Euler–Rayleigh sums for a confined well on the line

(a) A particle on the line is kept in |x| < 1, with ∂ψ/∂n = −4ψ at |x| = 1. It has H = p² − λv, with ħ = 1 and v = 2 − |x|. Enclose the coupling λ₁ above which it has a negative level. Also bound the next such coupling λ₂ with the same symmetry.
(b) As in (a), with v = 2 − x².
(c) As in (a), with v = 2 − |x|³.

Bounds are rounded outwards (lower ones down, upper ones up). Gaps and percentages come from the rounded numbers as printed.

(a) The lowest state f is even, so work on 0 < x < 1. The wall sets f′(1) = −4f(1). The regular solution of −f″ = λvf is Σ(−λ)ᵏfₖ, with f₀ = 1, and each xⁿ in vfₖ puts xⁿ⁺²/((n + 1)(n + 2)) into fₖ₊₁. With cₖ = fₖ(1) + fₖ′(1)/4, Σ(−λ)ᵏcₖ is entire of order ½ and equals Π(1 − λ/λⱼ). Newton's identities give sₖ = Σλⱼ⁻ᵏ, and sₖ^(−1/k) < λ₁ < sₖ₋₁/sₖ.

Order 1:
  f₁ = x² − x³/6
  c₁ = 3/2 − 7/24 = 29/24
  s₁ = c₁ = 29/24
so λ₁ ≥ 0.827.

Order 2:
  f₂ = x⁴/6 − x⁵/15 + x⁶/180
  c₂ = 1/3 − 3/20 + 1/72 = 71/360
  s₂ = c₁s₁ − 2c₂ = 841/576 − 71/180 = 341/320
so λ₁ ≥ 0.9687 and λ₁ ≤ 1.134.

Order 3:
  f₃ = x⁶/90 − x⁷/140 + x⁸/720 − x⁹/12960
  c₃ = 1/36 − 11/560 + 1/240 − 13/51840 = 4373/362880
  s₃ = c₁s₂ − c₂s₁ + 3c₃ = 9889/7680 − 2059/8640 + 4373/120960 = 11671/10752
so λ₁ ≥ 0.97303 and λ₁ ≤ 0.98172.

Order 4:
  f₄ = x⁸/2520 − x⁹/2835 + x¹⁰/9072 − x¹¹/71280 + x¹²/1710720
  c₄ = 1/840 − 13/11340 + 1/2592 − 1/19008 + 1/427680 = 2273/5987520
  s₄ = c₁s₃ − c₂s₂ + c₃s₁ − 4c₄ = 338459/258048 − 24211/115200 + 126817/8709120 − 2273/1496880 = 237263447/212889600
so λ₁ ≥ 0.973264 and λ₁ ≤ 0.973963.

So 0.973264 ≤ λ₁ ≤ 0.973963, a gap of 0.072% of λ₁ itself. Numerically (uncertified) λ₁ ≈ 0.9732809. On the same scale the lower bounds 0.827000, 0.968700, 0.973030 and 0.973264 miss it by 15%, 0.47%, 0.026% and 0.0017%, and the upper bounds 1.134000, 0.981720 and 0.973963 by 17%, 0.87% and 0.070%.

Removing the first term from s₂, which works best, gives λ₂ ≥ (341/320 − 1/0.973963²)^(−1/2) ≥ 9.3, against about 10.8 (uncertified).

(b) Order 1:
  f₁ = x² − x⁴/12
  c₁ = 3/2 − 1/6 = 4/3
  s₁ = c₁ = 4/3
so λ₁ ≥ 0.75.

Order 2:
  f₂ = x⁴/6 − 7x⁶/180 + x⁸/672
  c₂ = 1/3 − 7/72 + 1/224 = 485/2016
  s₂ = c₁s₁ − 2c₂ = 16/9 − 485/1008 = 1307/1008
so λ₁ ≥ 0.8781 and λ₁ ≤ 1.0284.

Order 3:
  f₃ = x⁶/90 − 11x⁸/2520 + 211x¹⁰/453600 − x¹²/88704
  c₃ = 1/36 − 11/840 + 211/129600 − 1/22176 = 162317/9979200
  s₃ = c₁s₂ − c₂s₁ + 3c₃ = 1307/756 − 485/1512 + 162317/3326400 = 4846117/3326400
so λ₁ ≥ 0.88211 and λ₁ ≤ 0.89002.

So 0.88211 ≤ λ₁ ≤ 0.89002, a gap of 0.90% of λ₁ itself. Numerically (uncertified) λ₁ ≈ 0.882345. On the same scale the lower bounds 0.75000, 0.87810 and 0.88211 miss it by 15%, 0.48% and 0.027%, and the upper bounds 1.02840 and 0.89002 by 17% and 0.87%.

Removing the first term from s₂, which works best, gives λ₂ ≥ (1307/1008 − 1/0.89002²)^(−1/2) ≥ 5.4, against about 9.76 (uncertified).

(c) Order 1:
  f₁ = x² − x⁵/20
  c₁ = 3/2 − 9/80 = 111/80
  s₁ = c₁ = 111/80
so λ₁ ≥ 0.72.

Order 2:
  f₂ = x⁴/6 − 11x⁷/420 + x¹⁰/1800
  c₂ = 1/3 − 121/1680 + 7/3600 = 3317/12600
  s₂ = c₁s₁ − 2c₂ = 12321/6400 − 3317/6300 = 112787/80640
so λ₁ ≥ 0.8455 and λ₁ ≤ 0.9921.

Order 3:
  f₃ = x⁶/90 − 23x⁹/7560 + 43x¹²/207900 − x¹⁵/378000
  c₃ = 1/36 − 299/30240 + 43/51975 − 19/1512000 = 44443/2376000
  s₃ = c₁s₂ − c₂s₁ + 3c₃ = 4173119/2150400 − 122729/336000 + 44443/792000 = 23154931/14192640
so λ₁ ≥ 0.84945 and λ₁ ≤ 0.8573.

So 0.84945 ≤ λ₁ ≤ 0.85730, a gap of 0.92% of λ₁ itself. Numerically (uncertified) λ₁ ≈ 0.849683. On the same scale the lower bounds 0.72000, 0.84550 and 0.84945 miss it by 15%, 0.49% and 0.027%, and the upper bounds 0.99210 and 0.85730 by 17% and 0.90%.

Removing the first term from s₂, which works best, gives λ₂ ≥ (112787/80640 − 1/0.8573²)^(−1/2) ≥ 5.1, against about 9.24 (uncertified).